Casimir inequalities for a spin-(½, ½, 3/2) Heisenberg strip with three sites, one triangle and one pentagon per cell

Each cell n ∈ ℤ has spins aₙ, bₙ and cₙ of lengths ½, ½ and 3/2 (ħ = 1), and

H = Σₙ [2 (aₙ·bₙ + aₙ·cₙ + bₙ·aₙ₊₁) + bₙ·cₙ + cₙ·aₙ₊₂].

Bound the ground-state energy per cell, e, in exact rationals by adding angular momenta.

Bounds and percentage ranges are rounded outwards (lower ends down, upper ends up), but a fraction's decimal after ≈ is rounded to the nearest. The gap and percentages come from the printed bounds.

Averaged over n, let x = ⟨aₙ·bₙ⟩, y = ⟨aₙ·cₙ⟩, z = ⟨bₙ·cₙ⟩, u = ⟨bₙ·aₙ₊₁⟩ and v = ⟨cₙ·aₙ₊₂⟩, so that e = 2x + 2y + z + 2u + v. A block here is two groups of spins, with one coupling inside each and one between them. The pairs in a group of total length A add up to [A(A + 1) − Σs(s + 1)]/2, and groups of lengths A ≥ B have a scalar product in [−B(A + 1), AB]. A block's lowest level is a linear inequality on the means, and a linear program combines these.

Single bonds give x ≥ −3/4, y ≥ −5/4, z ≥ −5/4, u ≥ −3/4 and v ≥ −5/4, so e ≥ −3/2 − 5/2 − 5/4 − 3/2 − 5/4 = −8.

Blocks of three spins:
- With a₁ + b₁ of length 0 or 1, 2 c₁·(a₁ + b₁) + 5 a₁·b₁ is at least 0 − 15/4 = −15/4 or −5 + 5/4 = −15/4, so 5x + 2y + 2z ≥ −15/4 (the last optimum had −35/4).
- a₂·(b₁ + c₂) ≥ −½×(2 + 1), so y + u ≥ −3/2 (was −2).
- a₃·(c₁ + c₃) ≥ −½×(3 + 1), so y + v ≥ −2 (was −5/2).
- b₁·(c₁ + a₂) ≥ −½×(2 + 1), so z + u ≥ −3/2 (was −2).
- a₃·(c₁ + b₂) ≥ −½×(2 + 1), so u + v ≥ −3/2 (was −2).
Then e = (2/5)(5x + 2y + 2z) + (y + u) + (1/5)(y + v) + (1/5)(z + u) + (4/5)(u + v) ≥ −3/2 − 3/2 − 2/5 − 3/10 − 6/5 = −49/10 = −4.9. An optimal point is x = 1/20, y = −1, z = −1, u = −1/2, v = −1.

Blocks of four spins:
- a₃·(c₁ + b₂ + c₃) ≥ −½×(7/2 + 1), so y + u + v ≥ −9/4 (was −5/2).
Then e = (2/5)(5x + 2y + 2z) + (4/5)(y + u) + (2/5)(y + u + v) + (1/5)(z + u) + (3/5)(u + v) ≥ −3/2 − 6/5 − 9/10 − 3/10 − 9/10 = −24/5 = −4.8. An optimal point is x = −3/20, y = −3/4, z = −3/4, u = −3/4, v = −3/4. Such blocks of five or six gain nothing in x, y, z, u and v alone.

Bring in the uncoupled p = ⟨aₙ·aₙ₊₁⟩, which must cancel in the end:
- With a₁ + b₁ of length 0 or 1, (a₁ + b₁)·(c₁ + a₂) + 3 a₁·b₁ is at least 0 − 9/4 = −9/4 or −3 + 3/4 = −9/4, so 3x + y + z + u + p ≥ −9/4.
- With b₁ + a₂ of length 0 or 1, −2 a₁·(b₁ + a₂) + b₁·a₂ is at least 0 − 3/4 = −3/4 or −1 + 1/4 = −3/4, so −2x + u − 2p ≥ −3/4.
Then e = (2/11)(5x + 2y + 2z) + (6/11)(3x + y + z + u + p) + (3/11)(−2x + u − 2p) + (1/11)(y + u) + (y + u + v) + (1/11)(z + u) ≥ −15/22 − 27/22 − 9/44 − 3/22 − 9/4 − 3/22 = −51/11 ≈ −4.6364. An optimal point is x = 3/44, y = −45/44, z = −45/44, u = −21/44, v = −3/4, p = 3/44.

Bring in the uncoupled q = ⟨cₙ·aₙ₊₁⟩, r = ⟨bₙ·bₙ₊₁⟩ and t = ⟨bₙ·cₙ₊₁⟩, which must cancel in the end:
- With a₁ + c₁ + a₂ of length ½, 3/2 or 5/2, 5 b₁·(a₁ + c₁ + a₂) + a₁·c₁ + a₁·a₂ + c₁·a₂ is at least −15/4 − 9/4 = −6, −25/4 − 3/4 = −7 or −35/4 + 7/4 = −7, so 5x + y + 5z + 5u + p + q ≥ −7.
- With b₁ + b₂ + c₂ of length ½, 3/2 or 5/2, 5 a₂·(b₁ + b₂ + c₂) + b₁·b₂ + b₁·c₂ + b₂·c₂ is at least −15/4 − 9/4 = −6, −25/4 − 3/4 = −7 or −35/4 + 7/4 = −7, so 5x + 5y + z + 5u + r + t ≥ −7.
- With b₂ + c₂ of length 1 or 2, −4 b₁·(b₂ + c₂) + b₂·c₂ is at least −2 − 5/4 = −13/4 or −4 + 3/4 = −13/4, so z − 4r − 4t ≥ −13/4.
- With c₁ + a₃ of length 1 or 2, −4 a₂·(c₁ + a₃) + c₁·a₃ is at least −2 − 5/4 = −13/4 or −4 + 3/4 = −13/4, so v − 4p − 4q ≥ −13/4.
Then e = (58/297)(5x + 2y + 2z) + (28/297)(5x + y + 5z + 5u + p + q) + (164/1485)(5x + 5y + z + 5u + r + t) + (26/27)(y + u + v) + (41/1485)(z − 4r − 4t) + (4/297)(u + v) + (7/297)(v − 4p − 4q) ≥ −145/198 − 196/297 − 1148/1485 − 13/6 − 533/5940 − 2/99 − 91/1188 = −122/27 ≈ −4.5185. An optimal point is x = −17/108, y = −3/4, z = −79/108, u = −17/36, v = −37/36, p = 19/108, q = 41/108, r = 1/4, t = 41/108.

All two-group blocks of up to six among nine consecutive spins (ordered a₁, b₁, c₁, a₂, …), with 24 unknowns, give e ≥ −9/2 = −4.5 from 10 inequalities, a separate certificate that is not printed. The uncoupled p, q, r and t were picked with hindsight, by trying subsets of the means in this program's certificate.

From above, take products of blocks in which two groups at full length are coupled to their least total spin. The projection theorem gives the moments, and a bond between blocks has their product. Periods of 1, 2 and 3 cells were searched.
- Single spins, repeated every two cells: point a₁, b₁, c₂ up and c₁, a₂, b₂ down. Then x = 1/4, y = −3/4, z = −3/4, u = −1/4 and v = −3/4, so e ≤ −3.
- Pairs, repeated every two cells: couple c₁ with a₁ to total spin 1, pointing up, so that ⟨a₁·c₁⟩ = −5/4, ⟨cᶻ₁⟩ = 5/4 and ⟨aᶻ₁⟩ = −1/4; likewise c₂ with a₂, pointing down; point b₂ up and b₁ down. Then x = 1/8, y = −5/4, z = −5/8, u = −1/8 and v = −5/16, so e ≤ −55/16 = −3.4375.
- Up to five spins, repeated every two cells: couple b₁ + c₂ (spin 2) with a₂ to total spin 3/2, pointing down, so that ⟨b₁·a₂⟩ = −3/8, ⟨a₂·c₂⟩ = −9/8, ⟨bᶻ₁⟩ = −9/20, ⟨cᶻ₂⟩ = −27/20 and ⟨aᶻ₂⟩ = 3/10; likewise b₂ + c₃ with a₃, pointing up. Then x = 27/200, y = −9/8, z = −243/400, u = −3/8 and v = −81/200, so e ≤ −1497/400 = −3.7425.

Numerically, locally translation-invariant density matrices on 9 spins certify e ≥ −4.201 (2 s for the best cluster tried), and a matrix-product state of bond dimension 32 certifies e ≤ −4.120 (2 s). The gap between the rational bounds −9/2 (from all two-group blocks) and −1497/400 is 0.758, about 18% of |e| ≈ 4.120. By the numerical bounds, the rational lower bound's own error is 39 to 51% of that gap.

The matrix-product state has x = 0.206, y = −1.032, z = −1.086, u = −0.328, v = −0.725, p = −0.142, q = 0.609, r = −0.160 and t = 0.615 (uncertified). Its excess over −122/27 is the sum of each inequality's slack times its multiplier:

inequality | slack | multiplier | product
5x + 2y + 2z ≥ −15/4 | 0.544 | 58/297 | 0.106
5x + y + 5z + 5u + p + q ≥ −7 | 0.395 | 28/297 | 0.037
5x + 5y + z + 5u + r + t ≥ −7 | 0.599 | 164/1485 | 0.066
y + u + v ≥ −9/4 | 0.165 | 26/27 | 0.159
z − 4r − 4t ≥ −13/4 | 0.344 | 41/1485 | 0.009
u + v ≥ −3/2 | 0.447 | 4/297 | 0.006
v − 4p − 4q ≥ −13/4 | 0.657 | 7/297 | 0.015

These products, from the rounded means, add up to 0.398.

With coupling J on the z and v bonds, e = 2x + 2y + Jz + 2u + Jv. Keep to coupled pairs. Other blocks then matter too:
- b₁·(a₁ + a₂) ≥ −½×(1 + 1), so x + u ≥ −1.
- a₂·(b₁ + b₂ + c₂) ≥ −½×(5/2 + 1), so x + y + u ≥ −7/4.
- With a₁ + c₁ of length 1 or 2, 4 b₁·(a₁ + c₁) + a₁·c₁ is at least −4 − 5/4 = −21/4 or −6 + 3/4 = −21/4, so 4x + y + 4z ≥ −21/4.

J | optimal x, y, z, u, v | e ≥
0 to 4/5 | −1/4, −3/4, −1/2, −3/4, −3/4 | −7/2 − (5/4)J
4/5 to 7/5 | −3/20, −3/4, −3/4, −3/4, −3/4 | −33/10 − (3/2)J
7/5 to 2 | 0, −3/4, −9/8, −3/8, −9/8 | −9/4 − (9/4)J
2 to 8 | 1/8, −3/4, −5/4, −1/4, −5/4 | −7/4 − (5/2)J